Resonant atoms and molecules on the lattice of corner-sharing octahedra at filling 2

Each site of the infinite lattice of corner-sharing octahedra (the anion sites of a cubic perovskite) holds any number of atoms a and molecules b, with n = n_a + 2n_b. A site has 8 neighbours.
H = −Σ_⟨ij⟩ K_ij + Σ u_i, with K_ij = a_i†a_j + ½b_i†b_j + h.c. and u = 6n(n − 1) + 6n_b − 3(b†a² + h.c.).
Bound e, the lowest energy per site at mean density ⟨n⟩ = 2.

Bounds and percentage ranges are rounded outwards (lower ends down, upper ends up). Gaps and other percentages come from the printed numbers.

Anderson's bound writes H as a sum of overlapping cluster Hamiltonians h, each at least its lowest level. A chemical potential handles the density: replacing u by v = u − 7.4n shifts e by −14.8. Each h conserves N = Σ n, so small N can be diagonalized (levels at or near the minimum are rounded down, to certified floors). For the tail of large N, h is bounded by a sum of one-site floors, since ±K_ij ≤ n_i + n_j, and b†a² + h.c. ≤ 4n_b + ¼n_a(n_a − 1) gives u ≥ −(33/4)n + (21/4)n².
A bond has h = −K₁₂ + (1/8)(v₁ + v₂). For N = 0…7 the lowest levels are 0, −1.925, −3.265, −3.9348, −3.9342, −3.244, −1.86, 0.226. For whole n the floor is 0.65625n² − 2.95625n ≥ 2n − 9.325 on each end, so h ≥ 2N − 18.65, which is at least −2.65 from N = 8 on. So e ≥ 14.8 + 4 × (−3.9348) ≥ −0.940.

Trial states bound e from above. The best Gutzwiller product of one-site states that was found has probabilities P(0), P(1), … ≈ 0.024, 0.251, 0.466, 0.220, 0.036, 0.003, <0.001, … with |⟨a⟩| = 1.28 and |⟨b⟩| = 0.15. From its unrounded amplitudes, on-site energy 14.644 and hopping −13.212 give e ≤ 1.432. Products of clusters of 2 sites, holding 1/8 of the bonds, give 1.418. Those of 3 sites, holding 1/4 of the bonds, give 1.401.

In the table, a cluster's bonds first have equal weights within a class, each with its share of its ends. Then each u, n and bond gets its own weight. The chemical potential is optimized for every entry. Sectors up to the listed N are certified one by one, on symmetric states, which hold the lowest level by Perron–Frobenius. Gaps from the reweighted bounds to 1.401 are relative to T = 13.2, the size of the hopping energy in the cluster product.
clusters | sites | N ≤ | states in the largest sector | e ≥ (equal) | e ≥ (reweighted) | gap | seconds
bonds | 2 | 18 | 195 | −0.937 | −0.937 | 18% | 0.2
pairs of adjacent bonds | 3 | 13 | 844 | −0.105 | −0.074 | 11% | 0.5
triangles | 3 | 13 | 298 | −0.052 | −0.052 | 11% | 0.2
two triangles on one bond | 4 | 16 | 7843 | 0.325 | 0.342 | 8.0% | 2

Once averaged over the lattice's symmetries, a state has the same ⟨n⟩, ⟨u⟩ and ⟨K⟩ throughout each class, and reweighting exploits that. The optimum of the equally weighted two triangles on one bond has these uncertified averages:
part | averages | its best share of the class's u or K
α: 2 sites of degree 3 | ⟨n⟩ = 2.00, ⟨u⟩ = 14.20 | 0.71
β: 2 sites of degree 2 | ⟨n⟩ = 2.00, ⟨u⟩ = 13.92 | 0.29
1 bond α–α | ⟨K⟩ = 3.44 | 0.32
4 bonds α–β | ⟨K⟩ = 3.44 | 0.68
After reweighting, ⟨u⟩ = 14.10 on sites and ⟨K⟩ = 3.44 on bonds. Leaving the weights of n, of u or of the bonds unoptimized gives 0.328, 0.325 or 0.331. With all weights free, also making equivalent sites agree on every P(n) up to n = 5 gives 0.349. At the reweighted optimum (0.342) the 4-site cluster has N = 8, and P(n) ≈ 0.019, 0.236, 0.499, 0.219, 0.026, 0.001, <0.001, … on a site of degree 3, against 0.024, 0.251, 0.467, 0.220, 0.036, 0.002, <0.001, … in the cluster product. Thus 0.349 ≤ e ≤ 1.401, and the Gutzwiller bound is too high by 0.23% to 8.3% of T.

With the hopping scaled by s, using reweighted two triangles on one bond:
s | e ≥ | Gutzwiller e ≤
1/4 | 9.088 | 9.607
1/2 | 6.745 | 7.498
3/4 | 3.689 | 4.627
5/4 | −3.165 | −1.950
3/2 | −6.776 | −5.456
2 | −14.196 | −12.705
As e is concave in s, the true hopping energy at s = 1 is at least (−14.196 − 1.401)/1 = −15.597 and at most (1.401 − 6.745)/0.5 = −10.688.